CH₃ torsion in 1-methyl-1,2,4-triazole: the A–E splitting

The CH₃ group of 1-methyl-1,2,4-triazole (SMILES Cn1cncn1) turns about its C–N bond. In cm⁻¹, on 2π-periodic functions,

H = −5.55 d²/dφ² + V, V = 259(1 − cos 3φ)/2 − 15(1 − cos 6φ)/2.

V was fitted to MP2/def2-TZVP energies along a relaxed scan, and F = 5.55 comes from the reduced moment of inertia; the rounded numbers define H.

H mixes the waves exp(imφ) only within a class of m modulo 3. Let E_A and E_E be the lowest levels for m ≡ 0 and m ≡ 1, and bound δ = E_E − E_A. All claims are about this model, not about experiment.

Bounds, including derived ones, are rounded outwards (lower ones down, upper ones up). Widths, ratios and the difference of two Ritz values come from the printed numbers.

With c = cos 3φ, V = 114.5 − 129.5c + 15c² ≥ 0. The positive function exp(bc) has local energy Hψ/ψ = V + 49.95(bc − b²(1 − c²)). At b = 0.9 that is 74.0405 − 84.545c + 55.4595c², least at c = 0.762, so by Barta's inequality both levels are at least 41.81.

In plane waves the diagonal is 5.55m² + 122, and m is coupled to m ± 3 by −64.75 and to m ± 6 by 3.75. For E_E keep the 3 waves m = −2, 1, 4, whose diagonal entries are 144.2, 127.55, 210.8. The lowest eigenvector of this block is about (0.552, 0.774, 0.309), and gives E_E ≤ 55.5.

Since V ≥ 0 and E_E ≤ 55.5, on the omitted waves H − E_E is at least the diagonal matrix 5.55m² − 55.5, which is 83.25 at m = −5, 216.45 at m = 7, 299.7 at m = −8 and 499.5 at m = 10, and larger beyond. Eliminating them (a Schur complement) therefore takes at most Σₘ H_am H_mb/(5.55m² − 55.5) from the block, as a matrix in a and b. The corners lose 64.75²/83.25 + 3.75²/299.7 = 50.408 at m = −2 and 64.75²/216.45 + 3.75²/499.5 = 19.398 at m = 4; the off-diagonal entries beside them lose −2.92 and −1.12, and the diagonal loses 0.234 at m = 1. With 36.9 subtracted from its diagonal, the lowered block has the positive pivots 56.89, 23.21, 1.5. So E_E ≥ 36.9.

Keeping more waves of least |m| in each class gives:

waves | E_A | E_E | δ | width/final δ | time
1 | ≤ 122.0 | ≤ 127.6 | no bound | – | 2 ms
3 | [44.29, 53.43] | [36.9, 55.5] | [−17, 12] | 310 | 7 ms
5 | [48.68, 48.79] | [48.71, 49.00] | [−0.08, 0.32] | 4.3 | 20 ms
7 | [48.70690, 48.70702] | [48.80013, 48.80101] | [0.0931, 0.0942] | 0.012 | 30 ms
9 | [48.70691868, 48.70691921] | [48.80028612, 48.80028649] | [0.09336691, 0.09336781] | 9.6×10⁻⁶ | 40 ms

With 1 wave the omitted floor, 49.95 at |m| = 3, is not above the rounded upper bound 122, so E_A has no Schur bound. Barta's bound misses E_A by 6.9, or 74 times δ, and the Schur bound overtakes it with 3 waves. The two levels' brackets separate with 7 waves. The difference of two Ritz values is no bound: with 5 waves it is 0.21. For 1-methyl-1,2,4-triazole the splitting is 2.7990 to 2.7991 GHz, 0.0168 of the free rotor's value 5.55 cm⁻¹.

Changing one thing at a time:

change | waves | E_A | δ | lower end/0.09336691
CD₃ (F = 2.95) | 11 | [35.871, 35.872] | [0.003126, 0.003127] | 0.0335
CT₃ (F = 2.08) | 13 | [30.218, 30.219] | [0.0002909, 0.0002910] | 0.00312
cos 6φ term dropped | 11 | [53.484, 53.485] | [0.0815010, 0.0815012] | 0.873
coefficient 259 lowered to 220 | 9 | [43.919, 43.920] | [0.1663, 0.1664] | 1.78
coefficient 259 raised to 300 | 9 | [53.319, 53.320] | [0.05257, 0.05258] | 0.563

Without the term in cos 6φ H is Mathieu's operator with q = 259/49.95 ≈ 5.18519. The deep-well formula 299.7·√(2/π)·q^(3/4)·exp(−4√q) gives 0.09099, which is 1.12 times the certified 0.0815010.

Gaps and ratios use the printed bounds unless stated. Intermediate decimals and uncertified values are each rounded from full precision. The final splitting is the row with 9 waves.